Exactly solvable pieces for the spin-1/2 Heisenberg model on a bond-depleted body-centred cubic lattice, J = (1, 1/3, 1/4)

Spins 1/2 sit on an infinite body-centred cubic lattice with 3/8 of its bonds removed. Its 3D cell has four sites (A1 to A4), and A2(1,1,0) is A2 shifted by (1,1,0) cells. Each cell's ten bonds form three symmetry classes:
class 1, J₁ = 1: A1–A2, A1–A2(1,1,0), A3–A4, A3–A4(1,1,0) (making chains)
class 2, J₂ = 1/3: A1–A3, A1–A3(1,−1,0), A2–A4(0,0,1), A2–A4(1,−1,1) (making chains)
class 3, J₃ = 1/4: A1–A2(0,1,0), A3–A4(0,1,0) (making dimers)
H = Σ J Sᵢ·Sⱼ counts each bond once, with ħ = 1. Bound the ground-state energy per site, e.

Decimal bounds are rounded outwards (lower ones down, upper ones up). Gaps and percentages come from the printed numbers.

Let cₖ be the mean of ⟨S·S⟩ over class k. The classes have 1, 1 and 1/2 bonds per site, so e = c₁ + (1/3)c₂ + (1/8)c₃. An operator inequality on a small piece, averaged over its symmetry copies, constrains c₁, c₂ and c₃ in any state. Minimizing e under such constraints gives a lower bound. A piece's sites are numbered as listed, and a sum of spins shares its letter with its quantum number.

Single bonds allow −3/4 ≤ c₁, c₂, c₃ ≤ 1/4, so e ≥ −35/32, with the optimum c = (−3/4, −3/4, −3/4).

Stars.
(a) On the two-arm star {A1, A2, A2(1,1,0)}, K = S₂+S₃ and T = S₁+K give S₁·K = (1/2)T(T+1) − (1/2)K(K+1) − 3/8, with minimum −1 at (K, T) = (1, 1/2) (next 0 at (0, 1/2), then 1/2 at (1, 3/2)). Its two bonds of class 1 give 2c₁ ≥ −1, which the last optimum's −3/2 violates.
(b) On the three-arm star {A1, A2, A2(0,1,0), A2(1,1,0)}, K = S₂+S₃+S₄ and T = S₁+K give S₁·K = (1/2)T(T+1) − (1/2)K(K+1) − 3/8, with minimum −5/4 at (K, T) = (3/2, 1) (next −3/4 at (1/2, 0), then 1/4 at (1/2, 1)). Its bonds 1–2, 1–4 (class 1) and 1–3 (class 3) give 2c₁ + c₃ ≥ −5/4, which the last optimum's −9/4 violates.
(c) The three-arm star {A1, A2, A3, A2(1,1,0)} has the levels of (b). Its bonds 1–2, 1–4 (class 1) and 1–3 (class 2) give 2c₁ + c₂ ≥ −5/4, which the last optimum's −9/4 violates.
By (a), (b) and (c), e = (1/24)(2c₁) + (1/8)(2c₁ + c₃) + (1/3)(2c₁ + c₂) ≥ −1/24 − 5/32 − 5/12 = −59/96, now at c = (−1/2, −1/4, −1/4).

Trial states give upper bounds.
Put A2 and A3 down and A1 and A4 up in every cell. Then 4 of 4, 4 of 4 and 2 of 2 bonds are antiparallel, so c = (−1/4, −1/4, −1/4) and e ≤ −35/96 < −0.3645.
On each antiparallel bond of class 1, with i up and j down, now apply exp(−2iθ SˣᵢSʸⱼ), and write s = sin θ, u = cos θ. These gates commute, and a partner of spin S shortens a site's mean spin by u^(2S). Summing 2S over a site's partners gives m = 2. With g = uᵐ⁻¹, a gated bond's ⟨S·S⟩ is multiplied by gᵢgⱼ + s(gᵢ + gⱼ), and any other's by u^(2S) for each partner that its ends don't share:
  c₁ = −(1/4)u² − (1/2)su
  c₂ = −(1/4)u⁴
  c₃ = −(1/4)u⁴
At s = 0.41, c ≈ (−0.3950, −0.1730, −0.1730) and e ≤ −0.4742.
Or isolate the bonds {A1, A2} and {A3, A4}, repeated in every cell. Rotation-averaged ground states make all other bonds vanish. So e ≤ (−2 × 3/4)/4 = −3/8 = −0.375.

Each row keeps the pieces above it, except in the last column. Gaps run from the exact fractions above to the −0.4742 of the gated state, relative to its magnitude.
pieces added | inequalities kept for these pieces (the strongest for each left side) | e ≥ | gap | e ≥ from these and single bonds
single bonds | 6 | −1.0938 | 131% | −1.0938
stars | 13 | −0.6146 | 30% | −0.6146
Of the inequalities kept in all rows together, ten aren't printed above, as no bound in the table needs them.

So −0.6146 ≤ e ≤ −0.4742. The gated state leaves slack 0.2100 in (a), 0.2870 in (b) and 0.2870 in (c). Multiplied by 1/24, 1/8 and 1/3, that is 6%, 26% and 68% of the gap of 0.1404. With e ≤ −0.4742, the inequalities above force −0.500 ≤ c₁ ≤ −0.130; c₂ ≤ 0.172.

Varying J₂ alone also uses:
  2c₂ + c₃ ≥ −5/4, from equal weights on the three-arm star {A1, A3, A2(0,1,0), A3(1,−1,0)}
  c₁ + 2c₂ ≥ −5/4, from equal weights on the three-arm star {A1, A2, A3, A3(1,−1,0)}
  2c₁ + 2c₂ ≥ −3/2, from equal weights on the four-arm star {A1, A2, A3, A2(1,1,0), A3(1,−1,0)}
  2c₁ + 2c₂ + c₃ ≥ −7/4, from equal weights on the five-arm star {A1, A2, A3, A2(0,1,0), A2(1,1,0), A3(1,−1,0)}
The bound is then a broken line:
J₂ | optimal c | e ≥
0 to 1 | (−1/2, −1/4, −1/4) | −17/32 − (1/4)J₂
1 to 2 | (−1/4, −1/2, −1/4) | −9/32 − (1/2)J₂